Lowest level of a polyomino of 16 squares with free, repulsive and attractive walls

· A · · ·
B C D E ·
F G H I J
K L · M N
O · · P ·

In the union of these 16 unit squares, a particle has the energy ∫|∇ψ|² + ∮αψ², so that ∂ψ/∂n + αψ = 0 on the boundary. Here α = −0.5 along the right of JN; α = 3 along the right of O and the left of A; and α = 0 (free, or Neumann) on every other wall. Bound the lowest eigenvalue λ, in the continuum, and decide its sign. How does λ respond to a change of one wall?

Bounds are rounded outwards (lower ones down, upper ones up). Gaps come from the printed numbers.

A constant ψ gives λ ≤ (3×2 − 0.5×2)/16 = 5/16. Along a straight run of squares, the energy per unit probability is at least the lowest level of an interval with the same length and end coefficients.

direction | runs | length | α at the ends | level ≥
along x | A, O | 1 | 0, 3 | 1.421
along x | BCDE | 4 | 0, 0 | 0
along x | FGHIJ | 5 | −0.5, 0 | −0.257
along x | KL | 2 | 0, 0 | 0
along x | MN | 2 | −0.5, 0 | −0.360
along x | P | 1 | 0, 0 | 0
along y | ACGL, BFKO, EIMP | 4 | 0, 0 | 0
along y | DH, JN | 2 | 0, 0 | 0

No square's two runs are cheaper than M's, so slicing gives λ ≥ −0.36.

From above, try a piecewise bilinear ψ with these corner values:

 ·  0  1  ·  ·  ·
 1  1  2  5  6  ·
 1  2  3  6 10 20
 1  2  3  8 12 19
 1  1  2 10 11 20
 1  0  · 10  9  ·

Summed over A to P, ∫|∇ψ|² = (12 + 4 + 12 + 60 + 84 + 6 + 6 + 106 + 120 + 444 + 4 + 12 + 48 + 388 + 4 + 10)/6 = 220 and ∫ψ² = (42 + 58 + 150 + 606 + 1680 + 84 + 228 + 952 + 2976 + 8592 + 58 + 150 + 3804 + 8842 + 22 + 3604)/36 = 2654/3. The integral of ψ² is 2282/3 where α = −0.5 and 2/3 where α = 3. So λ ≤ −475/2654 ≤ −0.1789.

Hersch's method gives each shared edge its own number p, and adds p∫ψ² over that edge to the energy on one side and −p∫ψ² on the other, which changes nothing in total. Each square then separates into intervals with these Robin coefficients at their ends (α at walls), and λ is at least the lowest square's level. The table gives each interval's two coefficients and its ground state, with rounded constants and coordinates measured within the square, and adds up the exact levels, each rounded down.

square | x ends: ground state | y ends: ground state | level ≥
A | (3, 0): cos(1.19(1−x)) | (−1.094, 0): cosh(1.28(1−y)) | 1.421 − 1.634 = −0.213
B | (0, −0.195): cosh(0.456x) | (−0.003, 0): cosh(0.0548(1−y)) | −0.209 − 0.004 = −0.213
C | (0.195, −0.799): cosh(0.968x + 0.20) | (−0.049, 1.094): cos(0.852y + 0.057) | −0.938 + 0.725 = −0.213
D | (0.799, −0.459): sinh(0.155x + 0.20) | (−0.177, 0): cosh(0.434(1−y)) | −0.025 − 0.188 = −0.213
E | (0.459, 0): cos(0.630(1−x)) | (−0.509, 0): cosh(0.780(1−y)) | 0.396 − 0.609 = −0.213
F | (0, −0.388): cosh(0.666x) | (0.248, 0.003): cos(0.482y − 0.48) | −0.444 + 0.232 = −0.212
G | (0.388, −0.746): cosh(0.855x + 0.49) | (0.551, 0.049): cos(0.721y − 0.65) | −0.731 + 0.519 = −0.212
H | (0.746, −0.651): sinh(0.616x + 1.2) | (0, 0.177): cos(0.409y) | −0.379 + 0.167 = −0.212
I | (0.651, −0.631): sinh(0.623x + 1.9) | (−0.208, 0.509): cos(0.421y + 0.46) | −0.389 + 0.177 = −0.212
J | (0.631, −0.5): sinh(0.421x + 0.80) | (−0.035, 0): cosh(0.188(1−y)) | −0.177 − 0.036 = −0.213
K | (0, −0.543): cosh(0.811x) | (1.094, −0.248): sin(0.667y + 0.55) | −0.658 + 0.445 = −0.213
L | (0.543, 0): cos(0.676(1−x)) | (0, −0.551): cosh(0.818y) | 0.457 − 0.669 = −0.212
M | (0, −0.506): cosh(0.777x) | (0.198, 0.208): cos(0.627y − 0.31) | −0.604 + 0.392 = −0.212
N | (0.506, −0.5): sinh(0.497x + 2.3) | (0, 0.035): cos(0.186y) | −0.247 + 0.034 = −0.213
O | (0, 3): cos(1.19x) | (0, −1.094): cosh(1.28y) | 1.421 − 1.634 = −0.213
P | (0, 0): 1 | (0, −0.198): cosh(0.460y) | −0.212

Hence λ ≥ −0.213, set by A, B, C, D, E, J, K, N and O. Subdividing tightens this. Each row below uses the optimal p on its grid for the lower bound, and Rayleigh–Ritz with piecewise biquadratic functions for the upper one. The best trial state's kinetic energy is 0.256. Graded parts grow as 1:3:5:… from both ends.

parts per side | numbers p | functions | lower | upper | gap/kinetic energy | time
1 | 20 | 89 | −0.212 | −0.198 | 5.5% | 9 ms
2 equal | 104 | 305 | −0.2063 | −0.2005 | 2.3% | 20 ms
4 graded | 464 | 1121 | −0.2031 | −0.2014 | 0.66% | 50 ms
8 graded | 1952 | 4289 | −0.20204 | −0.20161 | 0.17% | 0.2 s
16 graded | 8000 | 16769 | −0.20175 | −0.20164 | 0.043% | 0.9 s

The attraction pulls λ below zero, which the bilinear trial state is the first to prove.

With a single wall changed, the same two methods give these enclosures of λ, for seven of the 18 walls.

wall | α | lower | upper
right of JN | −0.5 → 0 | 0.06727 | 0.06744
left of A | 3 → 0 | −0.2065 | −0.2062
right of O | 3 → 0 | −0.2035 | −0.2032
right of P | 0 → ∞ | −0.0497 | −0.0393
bottom of H | 0 → ∞ | −0.1299 | −0.1237
top of B | 0 → ∞ | −0.1989 | −0.1986
right of L | 0 → ∞ | −0.1945 | −0.1936